Model of an ion on its first red and second blue sidebands with a Kerr term: seventh level of a sector

A doublet (σz = ±1, σ₊ = σ₋† = |↑⟩⟨↓|) couples to an untruncated oscillator a. In units of a's quantum,
H = a†a + 0.1σz + 0.05a†²a² + (aσ₊ + a†σ₋) + 0.2(a†²σ₊ + a²σ₋).
Enclose the seventh-lowest eigenvalue E among the states that H connects to |0,↓⟩ (no quanta).

Bounds are rounded outwards (lower ones down, upper ones up). Gaps come from the printed numbers.

aσ₊ annihilates |0,↓⟩, and a†²σ₊ and a†σ₋ alternately generate |0,↓⟩, |2,↑⟩, |3,↓⟩, |5,↑⟩, |6,↓⟩, …. In this chain d(n) = ⟨n|H|n⟩ and β(n) = ⟨n−1|H|n⟩², counting sites from 0.
|3j,↓⟩: d(2j) = 3j − 0.1 + 0.05(3j)(3j−1) = 0.45j² + 2.85j − 0.1, β(2j) = 3j.
|3j+2,↑⟩: d(2j+1) = (3j+2) + 0.1 + 0.05(3j+2)(3j+1) = 0.45j² + 3.45j + 2.2, β(2j+1) = 0.04(3j+2)(3j+1).
Thus d = −0.1, 2.2, 3.2, 6.1, 7.4, 10.9, 12.5, 16.6, … and β = 0, 0.08, 3, 0.8, 6, 2.24, 9, 4.4, ….

For any weight q > 0, a link can lower the energy by at most qψ(n)² + (β/q)ψ(n−1)², by a completed square. So H ≥ diag R, with R(n) = d(n) − q(n) − β(n+1)/q(n+1) and q(0) = 0. For the tail, q(2j) = 0.32(3j) and q(2j+1) = 0.4(3j+2) give
R(2j) = 0.45j² + 2.85j − 0.1 − 0.32(3j) − 0.1(3j+1) = 0.45j² + 1.59j − 0.2,
R(2j+1) = 0.45j² + 3.45j + 2.2 − 0.4(3j+2) − 3.125 = 0.45j² + 2.25j − 1.725.
Beyond site 12, R(n) ≥ R(13) = 27.975 ≥ x = 13.066, so there the pivots of H − x, eliminated inwards by p(n) = d(n) − x − β(n+1)/p(n+1), are at least q(n). From q(13) = 8, rounding down:
p(12): 20.134 − 15.2/8 → 18.234
p(11): 17.634 − 18/18.234 → 16.646
p(10): 12.334 − 10.88/16.646 → 11.68
p(9): 10.134 − 15/11.68 → 8.849
p(8): 5.434 − 7.28/8.849 → 4.611
p(7): 3.534 − 12/4.611 → 0.931
p(6): −0.566 − 4.4/0.931 → −5.293
p(5): −2.166 + 9/5.293 → −0.466
p(4): −5.666 + 2.24/0.466 → −0.86
p(3): −6.966 + 6/0.86 → 0.01
p(2): −9.866 − 0.8/0.01 → −89.866
p(1): −10.866 + 3/89.866 → −10.833
p(0): −13.166 + 0.08/10.833 → −13.159
With six negative pivots, Sylvester's law of inertia allows at most six levels below x, so E ≥ 13.066.

Cutting the chain after site 12 can only raise each level (Ritz). At x = 13.068, rounding up:
p(12): 20.132 → 20.132
p(11): 17.632 − 18/20.132 → 16.738
p(10): 12.332 − 10.88/16.738 → 11.682
p(9): 10.132 − 15/11.682 → 8.848
p(8): 5.432 − 7.28/8.848 → 4.61
p(7): 3.532 − 12/4.61 → 0.929
p(6): −0.568 − 4.4/0.929 → −5.304
p(5): −2.168 + 9/5.304 → −0.471
p(4): −5.668 + 2.24/0.471 → −0.912
p(3): −6.968 + 6/0.912 → −0.389
p(2): −9.868 + 0.8/0.389 → −7.811
p(1): −10.868 + 3/7.811 → −10.483
p(0): −13.168 + 0.08/10.483 → −13.16
Seven are negative, so E < 13.068.

Likewise, with more digits and enough sites to converge, for levels 1 to 8:
level | uncoupled | lower | upper
1 | −0.1 | −0.1563 | −0.1562
2 | 2.2 | 0.8770 | 0.8771
3 | 3.2 | 3.7318 | 3.7319
4 | 6.1 | 4.8410 | 4.8411
5 | 7.4 | 7.9273 | 7.9274
6 | 10.9 | 9.7468 | 9.7469
7 | 12.5 | 13.0667 | 13.0668
8 | 16.6 | 15.4494 | 15.4495
Levels 1 and 2 stay at least 1.03 apart.

Levels 6 to 8 have the mean spacing D ≈ 2.85. Each row is a separate certificate, whose pivots keep more digits than the worked ones.
last site kept | lower (pivots) | upper (chain cut there) | gap/D | time
6 | 9.07 (tail) | 14.94 | 2.1 | 4 ms
7 | 12.77 | 14.05 | 0.45 | 4 ms
9 | 13.016 | 13.091 | 0.026 | 4 ms
10 | 13.0643 | 13.0682 | 0.0014 | 4 ms
12 | 13.0667573 | 13.0667658 | 3.0e-6 | 4 ms
14 | 13.0667632567 | 13.0667632629 | 2.2e-9 | 4 ms
(tail): set by the least R further out.

The uncertified eigenvector's largest weights are 40% on |11,↑⟩, 25% on |8,↑⟩ and 23% on |12,↓⟩, with ⟨a†a⟩ ≈ 10.3 and ⟨σz⟩ ≈ 0.339.